Ground-state phase diagram of the hard-core lattice gas on the compressed body-centred tetragonal lattice

The infinite compressed body-centred tetragonal lattice consists of the integer points (x, y, z) with all three coordinates even or all odd, with metric R² = 2x² + 2y² + z². Each site has an occupation n = 0 or 1, and H = Σ V nᵢnⱼ − Σ μ nᵢ, counting each pair once, with couplings labelled by symmetry class. No two particles may form a pair of class 1 or 2.

class | R² | example | pairs per site
1 | 4 | (0,0,0) to (0,0,2) | 1
2 | 5 | (0,0,0) to (1,1,1) | 4
3 | 8 | (0,0,0) to (2,0,0) | 2
4 | 12 | (0,0,0) to (2,0,2) | 4
5 | 13 | (0,0,0) to (1,1,3) | 4

Bound the ground-state energy per site, E₀, for all real V₃, V₄, V₅ and μ.

With spatial averages θ = ⟨n⟩ and P = ⟨nᵢnⱼ⟩, the energy per site is E = −μθ + 2V₃P₃ + 4V₄P₄ + 4V₅P₅. An inequality that holds in every state of a small cluster can be averaged over all the cluster's symmetry images. That makes it a linear constraint on these moments in any configuration, periodic or not. Below, a, b, c, … are the values on a cluster's sites, in order, and brackets give the classes of their pairs.

On the right triangle a (0,0,0), b (2,0,0), c (0,0,2) [ac excluded; ab in class 3; bc in 4], the integer N = a−b+c has ⟨N⟩ = θ and ⟨N²⟩ = 3θ − 2P₃ − 2P₄, so N(N−1) ≥ 0 gives L₁ = θ − P₃ − P₄ ≥ 0.
On the tetrahedron a (0,0,0), b (2,0,0), c (1,−1,1), d (1,1,3) [ac, bc excluded; ab in 3; cd in 4; ad, bd in 5], N = a+b+c−d has ⟨N⟩ = 2θ and ⟨N²⟩ = 4θ + 2P₃ − 2P₄ − 4P₅, so N(N−1) ≥ 0 gives L₂ = θ + P₃ − P₄ − 2P₅ ≥ 0.
On a (1,1,−1), b (0,0,0), c (2,0,0), d (1,−1,1), e (1,1,1), f (0,0,2) [ab, ac, ae, bd, be, bf, cd, ce, df, ef excluded; bc, de in 3; ad, cf in 4; af in 5], N = a+b+c+d+e+f has ⟨N⟩ = 6θ and ⟨N²⟩ = 6θ + 4P₃ + 4P₄ + 2P₅, so (N−1)(N−2) ≥ 0 gives L₃ = 1 − 6θ + 2P₃ + 2P₄ + P₅ ≥ 0.
On the octahedron a (0,0,0), b (2,0,0), c (1,−1,1), d (1,1,1), e (0,0,2), f (2,0,2) [ac, ad, ae, bc, bd, bf, ce, cf, de, df excluded; ab, cd, ef in 3; af, be in 4], N = a+b+c+d+e+f has ⟨N⟩ = 6θ and ⟨N²⟩ = 6θ + 6P₃ + 4P₄, so (N−1)(N−2) ≥ 0 gives L₄ = 1 − 6θ + 3P₃ + 2P₄ ≥ 0.
On a (1,−1,−1), b (1,1,−1), c (0,0,0), d (2,0,0), e (1,−1,1), f (1,1,1), g (0,0,2), k (2,0,2) [ac, ad, ae, bc, bd, bf, ce, cf, cg, de, df, dk, eg, ek, fg, fk excluded; ab, cd, ef, gk in 3; af, be, ck, dg in 4; ag, ak, bg, bk in 5], N = a+b+c+d+e+f+g+k has ⟨N⟩ = 8θ and ⟨N²⟩ = 8θ + 8P₃ + 8P₄ + 8P₅, so (N−1)(N−2) ≥ 0 gives L₅ = 1 − 8θ + 4P₃ + 4P₄ + 4P₅ ≥ 0.
On a (1,−1,−1), b (1,1,−1), c (0,0,0), d (2,0,0), e (1,−1,1), f (1,1,1), g (0,0,2), k (2,0,2), add these lines, whose means follow the arrows:
  −2(a + b + g + k) − 3(c + d + e + f) → −20θ
  3(cd + ef) + ab + gk → 8P₃
  2(af + be + ck + dg) → 8P₄
  ag + ak + bg + bk → 4P₅
Over 26 allowed states the least sum is −3, so L₆ = 3 − 20θ + 8P₃ + 8P₄ + 4P₅ ≥ 0.

These, with the obvious P₃ ≥ 0, P₄ ≥ 0 and P₅ ≥ 0, enclose a polytope with 7 vertices. As E is linear, its least value at a vertex bounds E₀ from below.

vertex | k with Lₖ = 0 | θ | P₃ | P₄ | P₅ | E
I | 1, 2 | 0 | 0 | 0 | 0 | 0
II | 1, 2, 3, 4 | 1/3 | 1/3 | 0 | 1/3 | (2V₃ + 4V₅ − μ)/3
III | 1, 3, 5, 6 | 1/4 | 1/4 | 0 | 0 | (2V₃ − μ)/4
IV | 1, 2, 3, 4, 5, 6 | 1/4 | 0 | 1/4 | 0 | (4V₄ − μ)/4
V | 2, 4, 5, 6 | 1/6 | 0 | 0 | 1/12 | (2V₅ − μ)/6
VI | 5 | 1/8 | 0 | 0 | 0 | −μ/8
VII | 3, 4, 6 | 1/4 | 1/6 | 0 | 1/6 | (4V₃ + 8V₅ − 3μ)/12

Periodic structures realize these:
I: the empty lattice.
II: particles only where z ≡ 0 mod 3 (3-site cell, space group I4/mmm).
III: particles only where z ≡ 0 mod 4 (4-site cell, space group P4/mmm).
IV: particles only where x + y + z ≡ 0 mod 4 (4-site cell, space group I4/mmm).
V: particles only where 3x + 3y + 2z ≡ 0 mod 12 (6-site cell, space group Cmmm).
VI: particles only where 2x + 2y + z ≡ 0 mod 8 (8-site cell, space group I4/mmm).
VII: particles only where 3x + 3y + z ≡ 0, 3, 6 mod 12 (12-site cell, space group I4/mmm).

As all 7 are realized, the bound is always exact. A realized vertex is a ground state wherever no adjacent vertex (in brackets) is lower, for example:
V: μ ≥ 2V₅ (I), 4V₃ + 6V₅ ≥ μ (II), 6V₃ ≥ 4V₅ + μ (III), 12V₄ ≥ 4V₅ + μ (IV), μ ≥ 8V₅ (VI), 4V₃ + 4V₅ ≥ μ (VII).
VI: μ ≥ 0 (I), 4V₃ ≥ μ (III), 8V₄ ≥ μ (IV), 8V₅ ≥ μ (V).
VII: 4V₃ + 8V₅ ≥ μ (II), V₃ ≥ 4V₅ (III), 3V₄ ≥ V₃ + 2V₅ (IV), μ ≥ 4V₃ + 4V₅ (V).

The last table starts from the box in which each moment has its own range, and admits the Lₖ by cluster size. It counts the region's vertices and those that a structure realizes. The searches whose results were kept took 0.2 s, with candidate clusters and inequalities already listed.

inequalities | vertices | realized | relative volume
none | 16 | 1 | 5620
up to 3 sites | 8 | 1 | 937
up to 4 sites | 6 | 1 | 351
up to 6 sites | 6 | 5 | 1.08
up to 8 sites | 7 | 7 | 1.00